A sum of squares for three coupled anharmonic coordinates

(a) A particle in three dimensions has H = −∇² + V with V = 2x⁴ + z⁴/2 + 4x² − 4xy + 4xz + 4y² − yz/4 (ħ²/2m = 1). E₀ is its lowest energy. Enclose E₀ between a sum of squares and a Gaussian.
(b) As in (a), with V = 2x⁴ + z⁴/2 + 4x² − 4xy + 4xz + 4y² − 2yz.
(c) As in (a), with V = 2x⁴ + z⁴/2 + 4x² − 4xy + 4xz + 4y² − 4yz.

Bounds are rounded outwards (lower ones down, upper ones up). Gaps and percentages come from the rounded numbers as printed.

(a) For any real vector field W, H = ΣAᵢ†Aᵢ + U with Aᵢ = ∂ᵢ + Wᵢ and U = V + div W − |W|². So E₀ ≥ min U.

W = (x, y, z) has div W = 3 and |W|² = x² + y² + z², so
  U = 2x⁴ + z⁴/2 + 3x² − 4xy + 4xz + 3y² − yz/4 − z² + 3
    = 2(x² − z²/4 + 1/8)² + (3/8)(z² − 11/6)² + (xz + 5/4)² + (5/2)(x − 4y/5 + 3z/10)² + (7/5)(y + 19z/56)² + 51z²/448 + 7/48
and E₀ ≥ 7/48 > 0.14.

W = (x, 3y/2, z/2) has div W = 3 and |W|² = x² + 9y²/4 + z²/4, so
  U = 2x⁴ + z⁴/2 + 3x² − 4xy + 4xz + 7y²/4 − yz/4 − z²/4 + 3
    = 2(x² − z²/4 − 1/4)² + (3/8)(z² − 4/3)² + (xz + 1)² + 4(x − y/2 + z/4)² + (3/4)(y + z/2)² + z²/16 + 29/24
and E₀ ≥ 29/24 > 1.20.

W = (11x/5 − y/2 + 3z/5, −x/2 + 19y/10 + z/20, 3x/5 + y/20 + 9z/10) has div W = 5 and |W|² = 109x²/20 − 101xy/25 + 367xz/100 + 309y²/80 − 8yz/25 + 469z²/400, so
  U = 2x⁴ + z⁴/2 − 29x²/20 + xy/25 + 33xz/100 + 11y²/80 + 7yz/100 − 469z²/400 + 5
    = 2(x² − z²/40 − 31/80)² + (399/800)(z² − 143/114)² + (1/10)(xz + 23/20)² + (1/10)(x + y/5 + z/2)² + (267/2000)(y + 50z/267)² + 551z²/53400 + 862447/228000
and E₀ ≥ 862447/228000 > 3.78.

Upper bound. Let ψ² be Gaussian with covariance C = [[α, κ, λ], [κ, β, ν], [λ, ν, δ]] and mean 0, so that its kinetic energy is tr C⁻¹/4. Here ⟨V⟩ = 6α² + 3δ²/2 + 4α − 4κ + 4λ + 4β − ν/4. With α = 1/4, β = 1/4, δ = 1/2, κ = 1/20, λ = −1/8 and ν = −1/20, E₀ ≤ (196/167 + 175/167 + 96/167) + (3/8 + 3/8 + 1 − 1/5 − 1/2 + 1 + 1/80) = 12983/2672 < 4.86.

So 3.78 ≤ E₀ ≤ 4.86, a gap of 20% of the zero-point energy (5.36). Numerically (uncertified) E₀ ≈ 4.787. On the same scale the lower bounds 0.14, 1.20 and 3.78 miss it by 87%, 67% and 19%, and the upper by 1.4%.

(b) W = (x, y, z) has div W = 3 and |W|² = x² + y² + z², so
  U = 2x⁴ + z⁴/2 + 3x² − 4xy + 4xz + 3y² − 2yz − z² + 3
    = 2(x² − z²/4 + 1/8)² + (3/8)(z² − 11/6)² + (xz + 1)² + (5/2)(x − 4y/5 + 2z/5)² + (7/5)(y − z/7)² + z²/14 + 17/24
and E₀ ≥ 17/24 > 0.708.

W = (4x/3, 5y/3, z/3) has div W = 10/3 and |W|² = 16x²/9 + 25y²/9 + z²/9, so
  U = 2x⁴ + z⁴/2 + 20x²/9 − 4xy + 4xz + 11y²/9 − 2yz − z²/9 + 10/3
    = 2(x² − 4/9)² + (1/2)(z² − 10/9)² + 4(x − y/2 + z/2)² + 2y²/9 + 188/81
and E₀ ≥ 188/81 > 2.320.

W = (2x − y/4 + z/2, −x/4 + 7y/4 − z/4, x/2 − y/4 + 3z/4) has div W = 9/2 and |W|² = 69x²/16 − 17xy/8 + 23xz/8 + 51y²/16 − 3yz/2 + 7z²/8, so
  U = 2x⁴ + z⁴/2 − 5x²/16 − 15xy/8 + 9xz/8 + 13y²/16 − yz/2 − 7z²/8 + 9/2
    = 2(x² − z²/24 − 79/192)² + (143/288)(z² − 1279/1144)² + (1/6)(xz + 7/8)² + (4/3)(x − 45y/64 + 5z/16)² + (157/1024)(y + 44z/157)² + 23z²/942 + 5857/1716
and E₀ ≥ 5857/1716 > 3.413.

Upper bound. Here ⟨V⟩ = 6α² + 3δ²/2 + 4α − 4κ + 4λ + 4β − 2ν. With α = 1/4, β = 1/4, δ = 1/2, κ = 1/20, λ = −1/8 and ν = 0, E₀ ≤ (200/167 + 175/167 + 96/167) + (3/8 + 3/8 + 1 − 1/5 − 1/2 + 1) = 16267/3340 < 4.871.

So 3.413 ≤ E₀ ≤ 4.871, a gap of 28% of the zero-point energy (5.21). Numerically (uncertified) E₀ ≈ 4.7838. On the same scale the lower bounds 0.708, 2.320 and 3.413 miss it by 78%, 47% and 26%, and the upper by 1.7%.

(c) W = (x/2, y/2, z/2) has div W = 3/2 and |W|² = x²/4 + y²/4 + z²/4, so
  U = 2x⁴ + z⁴/2 + 15x²/4 − 4xy + 4xz + 15y²/4 − 4yz − z²/4 + 3/2
    = 2(x² − z²/4 + 5/16)² + (3/8)(z² − 23/12)² + (xz + 1/4)² + (5/2)(x − 4y/5 + 7z/10)² + (43/20)(y − 12z/43)² + 37z²/344 − 13/96
and E₀ ≥ −13/96 > −0.14.

W = (3x/2, y, z/2) has div W = 3 and |W|² = 9x²/4 + y² + z²/4, so
  U = 2x⁴ + z⁴/2 + 7x²/4 − 4xy + 4xz + 3y² − 4yz − z²/4 + 3
    = 2(x² − z²/8 + 1/16)² + (15/32)(z² − 11/6)² + (1/2)(xz + 1)² + (3/2)(x − 4y/3 + z)² + y²/3 + 11/12
and E₀ ≥ 11/12 > 0.91.

W = (21x/10 − 2y/5 + 3z/5, −2x/5 + 9y/5 − 7z/10, 3x/5 − 7y/10 + 7z/10) has div W = 23/5 and |W|² = 493x²/100 − 99xy/25 + 98xz/25 + 389y²/100 − 199yz/50 + 67z²/50, so
  U = 2x⁴ + z⁴/2 − 93x²/100 − xy/25 + 2xz/25 + 11y²/100 − yz/50 − 67z²/50 + 23/5
    = 2(x² − z²/160 − 49/200)² + (6399/12800)(z² − 4804/3555)² + (1/40)(xz + 11/10)² + (1/20)(x − 2y/5 + z/4)² + (51/500)(y − 5z/102)² + 133z²/81600 + 8941/2528
and E₀ ≥ 8941/2528 > 3.53.

Upper bound. Here ⟨V⟩ = 6α² + 3δ²/2 + 4α − 4κ + 4λ + 4β − 4ν. With α = 1/5, β = 2/5, δ = 3/5, κ = 1/100, λ = −1/10 and ν = 1/5, E₀ ≤ (2500/1777 + 1375/1777 + 3995/7108) + (6/25 + 27/50 + 4/5 − 1/25 − 2/5 + 8/5 − 4/5) < 4.69.

So 3.53 ≤ E₀ ≤ 4.69, a gap of 22% of the zero-point energy (5.39). Numerically (uncertified) E₀ ≈ 4.534. On the same scale the lower bounds −0.14, 0.91 and 3.53 miss it by 87%, 67% and 19%, and the upper by 2.9%.